When does the finite-range well r⁴(1 − r⁴) first bind in two dimensions, |m| = 1? Pointwise and averaged bounds

Take H = −∇² − g v(r) (ħ = 1, mass ½) in the continuum in two dimensions, with v(r) = r⁴(1 − r⁴) for r < 1 and v = 0 beyond. Bound states with |m| = 1 appear at g = g₁, g₂, …. Write the radial function at zero energy as r f, and bound g₁ by iterating from f₀ = 1. Compare the start 1 − r⁴/3, and the case of |m| = 2.

Bounds are rounded outwards (lower ones down, upper ones up), and Temple's parameter ρ is rounded down. Errors and gaps come from the printed numbers.

Let h = Gf be the bounded solution of −h″ − 3h′/r = v f on r ≤ 1 with h′(1) = −2h(1), which joins on to the radial function 1/r outside. G has a positive kernel and eigenvalues 1/gⱼ, so g₁ lies between the extremes of f/Gf for any positive f (Collatz–Wielandt). Put fₙ₊₁ = Gfₙ.

v f₀ = r⁴ − r⁸
f₁ = 1/30 − r⁶/48 + r¹⁰/120
f₀/f₁ has its minimum 1/(1/30) = 30 at r = 0, and has its maximum 1/(1/48) = 48 at r = 1. Indeed f₀ − 30f₁ = r⁶(5 − 2r⁴)/8 ≥ 0.
v f₁ = r⁴/30 − r⁸/30 − r¹⁰/48 + 7r¹⁴/240 − r¹⁸/120
f₂ = 109/115200 − r⁶/1440 + r¹⁰/3600 + r¹²/8064 − 7r¹⁶/69120 + r²⁰/52800
f₁/f₂ has its minimum (1/30)/(109/115200) = 3840/109 ≈ 35.229 at r = 0, and has its maximum (1/48)/(19/33264) = 693/19 ≈ 36.474 at r = 1. Then f₃ is found in the same way, but not written out.

G is symmetric, so aᵢ₊ⱼ = ∫₀¹ r³ v fᵢ fⱼ dr depends only on i + j, and each aₖ/aₖ₊₁ is a Rayleigh quotient above g₁.
a₀ = 1/8 − 1/12 = 1/24 ≈ 0.04166667
a₁ = 1/240 − 1/360 − 1/672 + 7/4320 − 1/2640 = 19/16632 ≈ 0.001142376, a₀/a₁ = 693/19 ≈ 36.47368
a₂ = 1013/31933440 ≈ 0.00003172223, a₁/a₂ = 36480/1013 ≈ 36.01185
a₃ ≈ 8.818051×10⁻⁷, a₂/a₃ = 63803805/1773599 ≈ 35.97420
a₄ ≈ 2.451450×10⁻⁸, a₃/a₄ ≈ 35.97076

Temple's inequality needs a number ρ ≤ g₂. Here Tr G = ∫₀¹ r v dr/2 = 1/30 ≈ 0.033333, so g₁ ≤ a₁/a₂ ≤ 36.02 gives g₂ ≥ 1/(1/30 − 1/36.02) ≥ 179. With ρ = 179, g₁ ≥ (ρaₖ₊₁ − aₖ)/(ρaₖ₊₂ − aₖ₊₁) if the numerator is positive, and k = 0 gives about 0.162819/0.00453590. The row for fₙ gives the extremes of fₙ₋₁/fₙ, and then Temple's lower and Rayleigh's upper bound from the unrounded moments up to a₂ₙ, each pair with its relative gap.

iterate | least ratio | greatest | gap/g₁ | Temple | Rayleigh | gap/g₁
f₁ | 30.0 | 48.0 | 50% | 35.895 | 36.012 | 0.33%
f₂ | 35.22 | 36.48 | 3.5% | 35.96989 | 35.97076 | 0.0024%
f₃ | 35.891 | 36.012 | 0.34% | 35.9703941 | 35.9704020 | 0.000022%

A validated node count gives 35.97039870 < g₁ < 35.97039871, and g₂ ≈ 375.7. Measured from the middle of that interval, the last step divided the least ratio's error by 9.5 and Rayleigh's by 110. Knowing g₂ ≥ 375 would raise Temple's bound at f₂ to 35.9703924, and cut its error from 0.0014% to 0.000018%.

Starting instead from f₀ = 1 − r⁴/3:
v f₀ = r⁴ − 4r⁸/3 + r¹²/3
f₁ = 1/35 − r⁶/48 + r¹⁰/90 − r¹⁴/672
f₀/f₁ has an interior minimum just above 34.5 at r ≈ 0.59, and has its maximum (2/3)/(5/288) = 192/5 = 38.4 at r = 1.
v f₁ = r⁴/35 − r⁸/35 − r¹⁰/48 + 23r¹⁴/720 − 127r¹⁸/10080 + r²²/672
f₂ = 23/28800 − r⁶/1680 + r¹⁰/4200 + r¹²/8064 − 23r¹⁶/207360 + 127r²⁰/4435200 − r²⁴/419328
f₁/f₂ has its minimum (1/35)/(23/28800) = 5760/161 ≈ 35.776 at r = 0, and has its maximum (5/288)/(2495/5189184) = 18018/499 ≈ 36.108 at r = 1.
a₀ = 1/8 − 5/36 + 7/144 − 1/180 = 7/240 ≈ 0.02916667
a₁ = 1/280 − 1/315 − 1/672 + 1/1680 + 7/3240 − 703/665280 + 43/196560 − 1/60480 = 2627/3243240 ≈ 0.0008099925, a₀/a₁ = 189189/5254 ≈ 36.00856
a₂ ≈ 0.000022516299, a₁/a₂ = 28245504/785173 ≈ 35.97361
So a₁/a₂ gives g₁ ≤ 35.9737, an error of 0.0092% instead of 0.12%, and f₁/f₂ lies between 35.77 and 36.11, a gap of 0.95% instead of 3.5%.

For |m| = 2, the radial function is r²f, −h″ − 5h′/r = v f with h′(1) = −4h(1), and aᵢ₊ⱼ = ∫₀¹ r⁵ v fᵢ fⱼ dr. From f₀ = 1:
v f₀ = r⁴ − r⁸
f₁ = 1/60 − r⁶/60 + r¹⁰/140
f₀/f₁ has its minimum 1/(1/60) = 60 at r = 0, and has its maximum 1/(1/140) = 140 at r = 1. Indeed f₀ − 60f₁ = r⁶(7 − 3r⁴)/7 ≥ 0.
v f₁ = r⁴/60 − r⁸/60 − r¹⁰/60 + r¹⁴/42 − r¹⁸/140
f₂ = 43/201600 − r⁶/3600 + r¹⁰/8400 + r¹²/11520 − r¹⁶/13440 + r²⁰/67200
f₁/f₂ has its minimum (1/60)/(43/201600) = 3360/43 ≈ 78.140 at r = 0, and has its maximum (1/140)/(11/134400) = 960/11 ≈ 87.273 at r = 1.
a₀ = 1/10 − 1/14 = 1/35 ≈ 0.02857143
a₁ = 1/600 − 1/840 − 1/960 + 1/840 − 1/3360 = 11/33600 ≈ 0.0003273810, a₀/a₁ = 960/11 ≈ 87.27273
a₂ = 5143/1319472000 ≈ 3.897771×10⁻⁶, a₁/a₂ = 431970/5143 ≈ 83.99183
a₃ ≈ 4.6658762×10⁻⁸, a₂/a₃ = 14811840/177307 ≈ 83.53782
a₄ ≈ 5.5902086×10⁻¹⁰, a₃/a₄ ≈ 83.46515
Tr G = 1/60 ≈ 0.016667 and g₁ ≤ a₁/a₂ ≤ 84 allow ρ = 210. Temple's quotient at f₂ is about (5.90057×10⁻⁶)/(7.07356×10⁻⁸), so the moments give 83.417 ≤ g₁ ≤ 83.466, while f₁/f₂ lies between 78.1 and 87.3. These gaps are 0.059% and 11% of the node count's g₁ ≈ 83.45.